Weighted clusters for the transverse-field Ising antiferromagnet on a four-coordinated hexagonal net, J = (1, 0.2), h = 0.4

Spins 1/2 with Pauli matrices X, Y, Z sit on an infinite four-coordinated hexagonal net. Its 3D cell has six sites (A1 to A6), and A5(0,0,−1) is A5 shifted by (0,0,−1) cells. Each cell's twelve bonds form two symmetry classes:
class 1, J₁ = 1: A1–A2, A1–A5, A2–A5(0,0,−1), A3–A4, A3–A6, A4–A6(0,0,1) (making chains)
class 2, J₂ = 0.2: A1–A4(−1,0,0), A1–A4(−1,0,−1), A2–A3, A2–A3(0,0,−1), A5–A6(0,1,0), A5–A6(0,1,1) (making chains)
H = Σ J ZᵢZⱼ − h Σ Xᵢ counts each bond once, with h = 0.4. Bound the ground-state energy per site, e.

Bounds are rounded outwards (lower ones down, upper ones up), and a tiny safety margin can shift even round values. Gaps and percentages come from the printed numbers.

Let z₁, z₂ be the means of ⟨ZZ⟩ over each class and x that of ⟨X⟩ over the sites. Then e = z₁ + 0.2 z₂ − 0.4 x. A site's X term anticommutes with its half of its bonds, of norm 1.2. Their squares add, so e ≥ −√(0.4² + 1.2²) ≥ −1.2650.

Any state bounds e from above. These repeat a unit along the given cell vectors, perhaps with commuting or disjoint gates on top, so that interval arithmetic can evaluate them on the infinite lattice.
optimized unit | repeated by | e ≤
twelve unentangled spins | (1,0,0) (0,1,1) (0,0,2) | −1.04 + 10⁻⁶
twelve spins with 24 commuting gates exp(−iθSᶻSᶻ), one a bond, in local axes | (1,0,0) (0,1,1) (0,0,2) | −1.0404
two 12-site clusters | (1,1,−2) (1,0,0) (0,1,2) | −1.0403
two 12-site clusters joined by two 4-site gates | (1,1,−2) (1,0,0) (0,1,2) | −1.0404

For Anderson's cluster bound, spread one cell's total couplings, 6 for z₁, 1.2 for z₂ and −2.4 for x, over the matching terms in a cluster, to make an operator W. Averaged over its symmetry copies, ⟨W⟩ = 6e in the ground state, so e ≥ λ/6 for its lowest eigenvalue λ. The weights can be tuned, and other terms added with weights that cancel over equivalent places, since neither changes that average. These are five of 38 clusters tried with tuned weights, each the best trade-off of bound and simplicity in its size range, except III, picked as a weaker contrast:
I, A1 with two of its four neighbours and two further sites: A1, A4(−1,0,0), A4(−1,0,−1), A3(−1,0,0), A6(−1,0,0)
II, a pentagon with two of its ten neighbours: A1, A2, A3, A2(0,0,1), A5, A1(0,0,1), A5(0,0,−1)
III, a class-1 bond with four of its six neighbours and two further sites: A1, A2, A5, A5(0,0,−1), A3, A4(−1,0,−1), A6, A6(−1,0,0)
IV, a class-1 bond with four of its six neighbours and four further sites: A1, A2, A5, A5(0,0,−1), A3, A4(−1,0,−1), A1(0,0,−1), A2(0,0,1), A1(0,0,1), A2(0,0,−1)
V, A1 with its four neighbours and eight further sites: A1, A2, A5, A4(−1,0,0), A4(−1,0,−1), A2(0,0,1), A5(0,0,−1), A1(0,0,1), A1(0,0,−1), A3, A6(0,1,0), A3(−1,0,−1), A6(−1,0,1)

The table has certified lower bounds on e, with the number of free weights in brackets. The gap is from a row's best bound to the best trial state's energy, relative to that energy's magnitude, 1.0404.
cluster | sites | bonds by class | equal weights | tuned weights | added pair terms | added three-site terms | gap | seconds
I | 5 | 3+2 | −1.1118 | −1.0445 (3) | −1.0441 (5) | −1.0441 (7) | 0.36% | 0.1
II | 7 | 5+2 | −1.0910 | −1.0421 (5) | −1.0412 (15) | −1.0412 (47) | 0.077% | 0.5
III | 8 | 5+2 | −1.2389 | −1.2336 (5) | −1.0438 (18) | −1.0426 (43) | 0.21% | 2
IV | 10 | 7+4 | −1.1086 | −1.0414 (8) | −1.0410 (40) | not run | 0.058% | 1
V | 13 | 8+8 | −1.1078 | −1.0411 (12) | −1.0410 (72) | not run | 0.058% | 59
On IV, tuned weights close 99% of the gap from −1.1086 and added pair terms 0.59%.

Number the sites of II from 1 to 7. Each row's terms share its weight evenly.
for | terms | equal weight | mean in a ground state of that W | tuned weight
z₁ | 1–2, 4–5 | 2.4 | −0.972 | 3.2
z₁ | 1–5 | 1.2 | −0.977 | 1.6
z₁ | 2–7, 4–6 | 2.4 | −0.946 | 1.2
z₂ | 2–3, 3–4 | 1.2 | −0.010 | 1.2
x | 1, 5 | −24/35 | 0.150 | −1.3
x | 2, 4 | −24/35 | 0.167 | −0.8
x | 3 | −12/35 | 0.997 | 0
x | 6, 7 | −24/35 | 0.290 | −0.3
Equal weights let x be 0.150 on site 1 but 0.997 on the equivalent site 3. Tuning gives these two terms the weights −0.65 and 0, and both means become 0.217 in a mixture of the tuned W's lowest states. With these rounded weights, interval Cholesky factorization proves W ≥ −6.2542, so e ≥ −1.0424. The table's −1.0421 comes from a separate certificate, with the weights tuned to seven decimals.

That optimum still tells apart operators that the lattice makes equivalent. Added terms equalize the set below, the best of up to four tried, using one of the ten further free weights.
added terms | mean beforehand | weight
Z₁Z₆, Z₅Z₇ | −0.951 | −1.3
Z₂Z₄ | −0.944 | 1.3
The eight earlier weights are now 3, 1.2, 1.8, 1.2, −0.8, −1.5, 0, −0.1. With this rounding, W ≥ −6.2496, so e ≥ −1.0416, a gain of 0.0008. The table's −1.0412 comes from a separate certificate, with all 15 free weights tuned to seven decimals.

The best lower bound is the table's entry for IV with added pair terms, whose certificate isn't printed. So −1.0410 ≤ e ≤ −1.0404. Diagonalizing 12 sites with periods (1,0,0) (0,1,0) (0,0,2) gives an uncertified −1.0406.

Retuning cluster IV, without added terms, at other values of h gives these bounds, beside its uncertified means:
h | e ≥ | z₁ | z₂ | x
0 | −1.0001 | −1.00 | 0.00 | 0.00
0.2 | −1.0103 | −0.99 | −0.002 | 0.10
0.6 | −1.0957 | −0.89 | −0.03 | 0.34
0.8 | −1.1812 | −0.72 | −0.15 | 0.53
1.2 | −1.4533 | −0.47 | −0.26 | 0.78
Used as a trial state at another h, the original ground state has energy e + (−x)(h − 0.4), which can't be below that row's bound. Since e ≤ −1.0404, h = 0.6 gives x ≤ (−1.0957 + 1.0404)/(−0.2) ≤ 0.277 and h = 0.2 gives x ≥ (−1.0103 + 1.0404)/0.2 ≥ 0.150.